Weighted cluster bounds for the Kondo lattice model on the two-leg ladder at n = 1

Spin-½ electrons move on an infinite one-dimensional lattice with sites A and B in each cell. Each site i also has a localized spin ½, labelled i′. Each cell's bonds, with the far end's cell offset in brackets, are of two types:
  α (legs): A–A(1), B–B(1)
  β (rungs): A–B
Each site has three bonds.

  H = −Σ_bonds t T_ij + Σ_sites J_K S_i·S_i′,

with T_ij = Σ_σ (c†_iσ c_jσ + h.c.) and S_i the spin at i. Here t = 1 and J_K = 0.5. There is n = 1 electron per site, and e is the ground-state energy per site. How well do clusters of 2 to 5 sites, and stars, bound e from below?

Bounds are rounded outwards (lower ones down, upper ones up), and levels are rounded down unless marked “about”. Gaps and percentages come from the printed numbers.

Single bonds. Sharing each site's terms equally among its bonds writes H as a sum of two-site operators h.
  α, 2 per cell: h = −T_12 + (1/6)(S_1·S_1′ + S_2·S_2′). With N = 0 to 4 electrons the lowest levels are 0, −1/24 − (1/12)√157 ≥ −1.0859, −2.0057, −1/24 − (1/12)√157 ≥ −1.0859 and 0.
  β, 1 per cell: the same h as α.
The minima add, so e ≥ [2 × (−2.0057) − 2.0057]/2 ≥ −3.0086.

Stars. Give each site its own terms and half of each of its bonds. Its neighbours then enter through a single orbital 2, with hopping ½√(Σt²).
  Σt² = 3 × 1², so h = −√0.75 T_12 + 0.5 S_1·S_1′, with lowest levels 0, −0.1875 − 0.0625√201 ≥ −1.0736, −1.7478, −0.1875 − 0.0625√201 ≥ −1.0736 and 0 for N = 0 to 4.
So e ≥ 2 × (−1.7478)/2 = −1.7478.

Upper bounds come from trial states. Uncorrelated sites, filled at random so as to minimize just the on-site terms, have energy −0.375. A Fermi sea among frozen local spins (hardly any net spin) gives e ≤ −1.4485. Matrix-product states of bond dimension 16, 40 and 100 give e ≤ −1.3255, −1.4433 and −1.4584. A gap is the distance from a lower bound to −1.4584, relative to the energy −0.375 + 1.4584 = 1.0834 gained over the uncorrelated sites.

Anderson's clusters. Averaging a ground state over the lattice's symmetries keeps its energy and gives equivalent terms equal means. All sites are equivalent. So if a cluster operator h has the same total coefficient, for each type of term, as one cell of H, then 2e = ⟨h⟩, which is at least the lowest level λ of h over all sectors of particle number and Sᶻ. Particle–hole symmetry makes a chemical potential unnecessary. A cluster's means refer to the lowest state of h, or to a mixture if there are several. The table gives the lower bound on e when each total is shared equally, and when the shares are optimized. Sites are named by position, so B1 is site B of cell 1.
row | sites | shape | bonds | largest sector | equal weights | optimized | gap | seconds
(a) | A0 B0 A1 | path | 1α 1β | 56 | −2.3451 | −2.2479 | 73% | <0.1
(b) | A0 B0 A1 B1 | 4-ring | 2α 2β | 346 | −2.0163 | −2.0163 | 51% | <0.1
(c) | A0 A1 B1 A2 | star | 2α 1β | 346 | −1.8809 | −1.7478 | 27% | 0.2
(d) | A0 B0 A1 B1 A2 | 4-ring, one dangling site | 3α 2β | 2252 | −1.7976 | −1.6859 | 21% | 8
Optimized, (c) with 4 sites beats every equal-weight row. At equal size, optimized (c) beats (b) despite having fewer bonds.

Number the sites as listed, from 1. Row (a) has bonds α 13, β 12. Its optimized weights round to
  h = −2 T_13 − T_12 + S_1·S_1′.
With 0, 1, 2, … electrons the lowest levels are about 0.00, −2.64, −4.496, −4.496, −4.496, −2.64, 0.00. The proved minimum gives e ≥ −4.4957/2 ≥ −2.2479.

Row (c) has bonds α 12 24, β 23. In its certificate, h is the sum over rows of the coefficient times the average of the operators.
operators | equal share | mean at equal shares (uncertified) | optimized coefficient, rounded
S_i·S_i′, total 1:
  S_1·S_1′, S_4·S_4′ | 1/2 | −0.41 | 0
  S_2·S_2′ | 1/4 | −0.03 | 1
  S_3·S_3′ | 1/4 | −0.41 | 0
The terms that leave no choice add −2(T_12 + T_24)/2 − T_23.
The levels are about 0.00, −2.15, −3.496, −3.496, −3.496, −3.496, −3.496, −2.15, 0.00. The proved minimum gives e ≥ −3.4956/2 = −1.7478. Equal weights let ⟨S_2·S_2′⟩ exceed ⟨S_3·S_3′⟩ by 0.38, and the optimum brings both to about −0.07.

Reweighting (c) gains 0.1331, or 32% of its gap at equal weights.

The gap 0.2894 of (c) splits among the terms of H by the difference of their uncertified means:
term | coefficient per site | mean in the bound | in the best trial state | part of the gap
T_ij on α bonds | −1 | 1.1426 | 1.0540 | 0.0886
T_ij on β bonds | −0.5 | 1.1426 | 0.6844 | 0.2291
S_i·S_i′ | 0.5 | −0.0677 | −0.1245 | −0.0284
These approximate parts add up to 0.2893.

Result: −1.6859 ≤ e ≤ −1.4584, a gap of 21%. The lower bound comes from row (d), by a separate certificate that is not shown.